Quantum free energy of a cubic–quartic well at T = 1/2

With ħ and Boltzmann's constant 1, H = p²/2 + V on the whole line, and V = (1/4)x⁴ + (1/4)x³ + (1/16)x². Bound F = −T ln Z, where Z = tr e^(−H/T).

Bounds are rounded outwards (lower ones down, upper ones up), and the gaps between them come from the printed numbers, unless stated otherwise.

Take a Gaussian state centred at −1/4 with variances 1/2 in x and 3/4 in p. By Wick, ⟨x⁴⟩ = 241/256, ⟨x³⟩ = −25/64 and ⟨x²⟩ = 9/16, so ⟨H⟩ = 3/8 + 241/1024 − 25/256 + 9/256 = 561/1024. The variances' product is (n + ½)² = 3/8, and that Bose occupation n gives the entropy S = (n + 1)ln(n + 1) − n ln n ≈ 0.3641. Any state has ⟨H⟩ − TS ≥ F (Gibbs–Bogoliubov), so F ≤ 0.3659.

Oscillator states |n⟩ of frequency 5/4 about −1/4 have ⟨H⟩ ≈ 0.24n² + 0.84n + 0.42098, whose lowest values are 0.421, 1.501, 3.061, 5.101, 7.621. By Peierls's inequality their Boltzmann factors sum to at most Z, so all those with n ≤ 39 together give F ≤ 0.3641.

From below, V = (1/3)x² + (1/6)x − 1/9 + P with P = (1/4)(x² + (1/2)x − 2/3)² ≥ 0. Dropping P lowers every level, and leaves a harmonic well with floor −19/144 at −1/4 and ω² = 2/3. The floor plus T ln(2 sinh(ω/2T)), about −0.13194 + 0.29958, gives F ≥ 0.1676.

Golden–Thompson, tr e^(A+B) ≤ tr e^A e^B, puts F above its classical value: Z ≤ √(T/2π) ∫e^(−V/T). The first factor is 0.2821, and interval arithmetic puts the integral at most 2.2181, so F ≥ 0.2344. Keeping ω²(x + 1/3)²/2 with the kinetic energy, for ω = 1, Mehler's kernel gives Z ≤ √(ω/(2π sinh(ω/T))) ∫exp((κ(x + 1/3)² − V)/T) with κ = ω²/2 − Tω tanh(ω/2T) ≈ 0.1192. The first factor is 0.20948, and with κ unrounded the integral is at most 2.52312, so F ≥ 0.3188.

Jensen's inequality for paths about their centroid (Feynman–Hibbs) smears V with variance 1/(12T) = 1/6 into (1/4)x⁴ + (1/4)x³ + (5/16)x² + (1/8)x + 1/32. The same formula then bounds Z from below, with an integral of at least 1.7315, so F ≤ 0.3583. Binding paths to their centroid with frequency ω = 4/3 (Feynman–Kleinert) cuts the variance to v = (T/ω²)(u coth u − 1) ≈ 0.14975, where u = ω/2T, and adds T ln(sinh u/u) − ω²v/2 ≈ 0.00713. The potential is then about 0.25x⁴ + 0.25x³ + 0.2871x² + 0.1123x + 0.03331. Unrounded, it gives an integral of at least 1.7527, so F ≤ 0.3522.

Another split, picked for its gap in a larger basis, is V = (3/2)x² + (3/4)x − 9/4 + P with P = (1/4)(x² + (1/2)x − 3)². Now keep P, and let Π project on the harmonic well's lowest states. The levels of ΠHΠ bound F from above. Replacing P by the smaller PΠ(ΠPΠ)⁻¹ΠP (Bazley–Fox) bounds it from below, and changes only finitely many harmonic levels, so the rest sum exactly. Gaps are relative to the estimated mean energy above V's minimum, Δ ≈ 0.536.
states | F ≥ | F ≤ | gap/Δ | time
2 | 0.302 | 0.435 | 25% | <0.01 s
4 | 0.3479 | 0.3498 | 0.35% | <0.01 s
6 | 0.34812 | 0.34887 | 0.14% | <0.01 s
8 | 0.348224 | 0.348258 | 0.0063% | <0.01 s
12 | 0.3482304 | 0.3482314 | 0.00019% | <0.01 s
With 8 states the first levels lie in [0.4073, 0.4075], [1.4731, 1.4733], [2.9105, 2.9114], [4.560, 4.562], [6.36, 6.47]. With the first split, 12 states would leave an unrounded gap of 0.037% of Δ.

These are the bounds on F over a range of temperatures, with each simple method's parameters chosen anew.
T | harmonic: F ≥ | classical: F ≥ | Mehler: F ≥ | 12 states | Gaussian: F ≤ | Peierls: F ≤ | Hibbs: F ≤ | Kleinert: F ≤
2 | −1.560 | −1.114 | −1.075 | [−1.056, −1.054] | −0.961 | −1.001 | −1.054 | −1.054
1 | −0.240 | −0.043 | 0.015 | [0.039, 0.040] | 0.083 | 0.070 | 0.043 | 0.041
1/2 | 0.167 | 0.234 | 0.318 | [0.348, 0.349] | 0.366 | 0.365 | 0.359 | 0.353
1/4 | 0.266 | 0.244 | 0.368 | [0.403, 0.404] | 0.415 | 0.415 | 0.444 | 0.412
1/8 | 0.278 | 0.185 | 0.354 | [0.407, 0.408] | 0.418 | 0.417 | 0.618 | 0.417